Barta's bound for the Heisenberg model on a 10-site fragment of the simple cubic lattice

For 10 spins 1/2, H = Σ Sᵢ·Sⱼ over 13 bonds: 1–3, 1–6, 2–3, 2–7, 3–4, 3–5, 3–8, 4–9, 5–10, 6–8, 7–8, 8–9, 8–10. Bound the lowest energy E with total Sᶻ = 0, and the step from E to the lowest energy with Sᶻ = 1.

Bounds are rounded outwards (lower ones down, upper ones up) unless marked “about”. Errors and the step's range come from the printed bounds.

Rotating the sublattice {1,2,4,5,8} by π about z (Marshall) makes every exchange element −1/2, so E ≥ min Hψ/ψ for any ψ > 0 on the 252 configurations with 5 spins down. By Lieb–Mattis the ground state has spin (5 − 5)/2 = 0, so E is its energy. If a counts antiparallel bonds, ψ = 1 has Hψ/ψ = 3.25 − a. As a is at most 13 and averages 13×2×5×5/(10×9) = 65/9, −9.75 ≤ E ≤ −3.972.

Take ψ = tᵃ with t = 1.27. Exchanging an antiparallel bond's spins adds −½t^(the change in a) to the diagonal energy. The worst configuration at each a:
a | configurations | down spins of the worst | Hψ/ψ
13 | 2 | {1,2,4,5,8} | −3.25 − ½(4t⁻² + 8t⁻⁵ + t⁻⁸) ≥ −5.775
11 | 8 | {2,4,5,6,8} | −2.25 − ½(t² + 3t⁻² + 6t⁻³ + t⁻⁴) ≥ −5.644
9 | 36 | {3…7} | −1.25 − ½(2t² + 1 + 4t⁻¹ + 2t⁻²) ≥ −5.558
8 | 64 | {1,4,5,6,7} | −0.75 − ½(t³ + 2t + 3 + 2t⁻¹) ≥ −5.332
7 | 56 | {2…6} | −0.25 − ½(t⁴ + 3t² + 2t + t⁻²) ≥ −5.551
6 | 48 | {1,2,4,6,7} | 0.25 − ½(2t³ + 2t + 1 + t⁻¹) ≥ −3.963
5 | 38 | {1…5} | 0.75 − ½(t⁸ + 4t²) ≥ −5.860
So E ≥ −5.860. Raising t worsens the row a = 5, and lowering it a = 13. Numerically, those values of a hold 1.3% and 23% of the true state's weight.

For comparison, H is the sum of the stars of 2 and 5 bonds around {1,2,4,5,8}, with the minima −(2 + 2)/4 and −(5 + 2)/4, so E ≥ −4×1 − 1.75 = −5.75.

The eigenvector certifies −5.25535 ≤ E ≤ −5.25534. Barta's and Rayleigh's bounds, each optimized, with parameters counted after symmetry and errors relative to that upper end:
  tᵃ (1 parameter): −5.793 (10%) and −4.948 (5.8%)
  a factor per bond (3 parameters): −5.494 (4.5%) and −5.241 (0.27%)
  + pairs at distance 2 (4 parameters): −5.358 (2.0%) and −5.2486 (0.13%)
  + all pairs (4 parameters): −5.358 (2.0%) and −5.2486 (0.13%)
Rayleigh's best t is about 1.417, and at its unrounded value Barta's bound is about −11.4.

With 4 spins down, such functions give [−4.706, −4.612]. So by them alone the singlet–triplet gap lies between −4.706 + 5.2486 = 0.5426 and −4.612 + 5.358 = 0.746. That sector's eigenvector certifies [−4.62758, −4.62757], and the two eigenvectors narrow the difference to [0.62776, 0.62778].